Completing the square for Be₃H₂¹³⁺ as a piece of the body-centred cubic lattice

Nuclei 1–5, of charges 4, 1, 4, 4, 1, are fixed at (0,1,0), (1,0,1), (2,1,0), (2,3,0) and (3,2,1), in units of 1/√3. An electron in ℝ³, at distances r₁, …, r₅ from them, has H = −½Δ − 4/r₁ − 1/r₂ − 4/r₃ − 4/r₄ − 1/r₅ in atomic units. We bound its ground energy E from below by an inequality that holds point by point.

Bounds are rounded outwards (lower ones down, upper ones up). Gaps, and the percentages of them closed, come from the printed numbers.

For any real vector field F, ‖∇ψ + Fψ‖² ≥ 0 shows that E is at least the infimum of W = V + ½div F − ½|F|², V being H's potential. With unit vectors uᵢ pointing away from the nuclei, div uᵢ = 2/rᵢ. So F = 4u₁ + u₂ + 4u₃ + 4u₄ + u₅ cancels V exactly, but reaches |F| = 14 far away and proves only E ≥ −98.

The point group Cs makes the sites within {1,4} and {2,5} equivalent. The distances are
site | to 1 | to 2 | to 3 | to 4 | to 5
1 | 0 | 1 | 1.15 | 1.63 | 1.91
2 | 1 | 0 | 1 | 1.91 | 1.63
3 | 1.15 | 1 | 0 | 1.15 | 1

Keep those cusps but let F = Σ fᵢuᵢ weaken with tᵢ = rᵢ/(rᵢ + 1). Then V + ½div F = Σ [(fᵢ − Zᵢ)/rᵢ + ½uᵢ·∇fᵢ], Zᵢ being the charges. Tuning the coefficients, and then searching among round ones nearby, gives
f₁ = 4 − 9.5t₁ − 9.5t₁² + 2t₁t₂ + 4t₁t₃ + 9.5t₁t₄ + 2.5t₁t₅,
f₂ = 1 + 3t₂ − 1.5t₂² + 4t₂t₁ + 1.5t₂t₃ − 8t₂t₄ − 4.5t₂t₅,
f₃ = 4 − 12.5t₃ − 11t₃² + 8.5t₃(t₁+t₄) + 5.5t₃(t₂+t₅),
and the others by symmetry. Far away every t is 1, so Σ fᵢ = 2×3 + 2×(−4.5) + 8.5 = 5.5 and W = −15.125. At some nearer points, in floating point, with W from the two rounded columns before it:
point | all tᵢ | all fᵢ | V + ½div F | ½F² | W
centroid | 0.49 0.49 0.29 0.49 0.49 | 0.95 0.29 3.46 0.95 0.29 | −13.294 | 4.656 | −17.950
midway 1–2 | 0.33 0.33 0.49 0.63 0.63 | 3.17 −0.11 1.86 −1.22 1.72 | −12.141 | 4.745 | −16.886
midway 2–3 | 0.49 0.33 0.33 0.60 0.56 | 1.53 0.22 3.33 −0.36 0.81 | −11.613 | 5.445 | −17.058
midway 1–3 | 0.37 0.45 0.37 0.56 0.59 | 2.61 −0.26 2.93 −0.29 0.98 | −13.754 | 0.566 | −14.320
midway 1–4 | 0.45 0.56 0.45 0.45 0.56 | 1.68 0.15 2.38 1.68 0.15 | −13.251 | 3.317 | −16.568
At a nucleus W stays finite, but can depend on the direction of approach: −17.15 ± 1.61 at 1, −16.53 ± 1.90 at 2 and −16.21 ± 1.16 at 3. The lowest value that a search finds is −18.82, at the distances 1.2, 0.89, 0.22, 1.2, 0.89 from the nuclei. Points prove nothing between them, so interval arithmetic covers space, up to symmetry, with about 70000 boxes, and proves W ≥ −18.9 in all of them and beyond. Hence E ≥ −18.9.

W is concave in the coefficients, so tuning them is a convex problem. The proved floors below come from unrounded coefficients, tuned with a penalty on their size and a margin far away to spare boxes; the last column is the optimum without those, on sample points and uncertified. If ten million boxes give no proof, the penalty is raised, and the table counts only the last try. Gaps are measured from the top of −17.37 ≤ E ≤ −17.14, which 11 Sturmian shells give in 1.9 s.
terms in fᵢ | coefficients | E ≥ | gap/(−E) | boxes | time | optimum
tᵢ | 3 | −30.2 | 76% | 2000 | 0.5 s | −29.7
up to tᵢ² | 6 | −25.3 | 48% | 10000 | 0.9 s | −25.0
up to tᵢ⁴ | 12 | −19.4 | 13% | 80000 | 1.0 s | −19.3
up to tᵢ², tᵢtⱼ | 16 | −18.5 | 7.9% | 200000 | 3.4 s | −18.4
up to tᵢ³, tᵢtⱼ | 19 | −18.28 | 6.7% | 200000 | 3.9 s | −18.25
up to tᵢ⁴, tᵢtⱼ, tᵢ²tⱼ, tᵢtⱼ² | 42 | −17.66 | 3.0% | 2000000 | 14 s | −17.63

From the optimum −25.0, two more powers of tᵢ close 73% of the gap, and the products tᵢtⱼ instead close 84%. Leaving out one product and its symmetric partners lowers the optimum −18.4 to −19.3 for t₁t₃ (1.15 apart), −18.8 for t₁t₄ (1.63 apart), −18.8 for t₁t₅ (1.91 apart) and −18.7 for t₂t₃ (1 apart), but widens the fourth row's optimal gap by under a fifth for t₁t₂ (1 apart) or t₂t₅ (1.63 apart).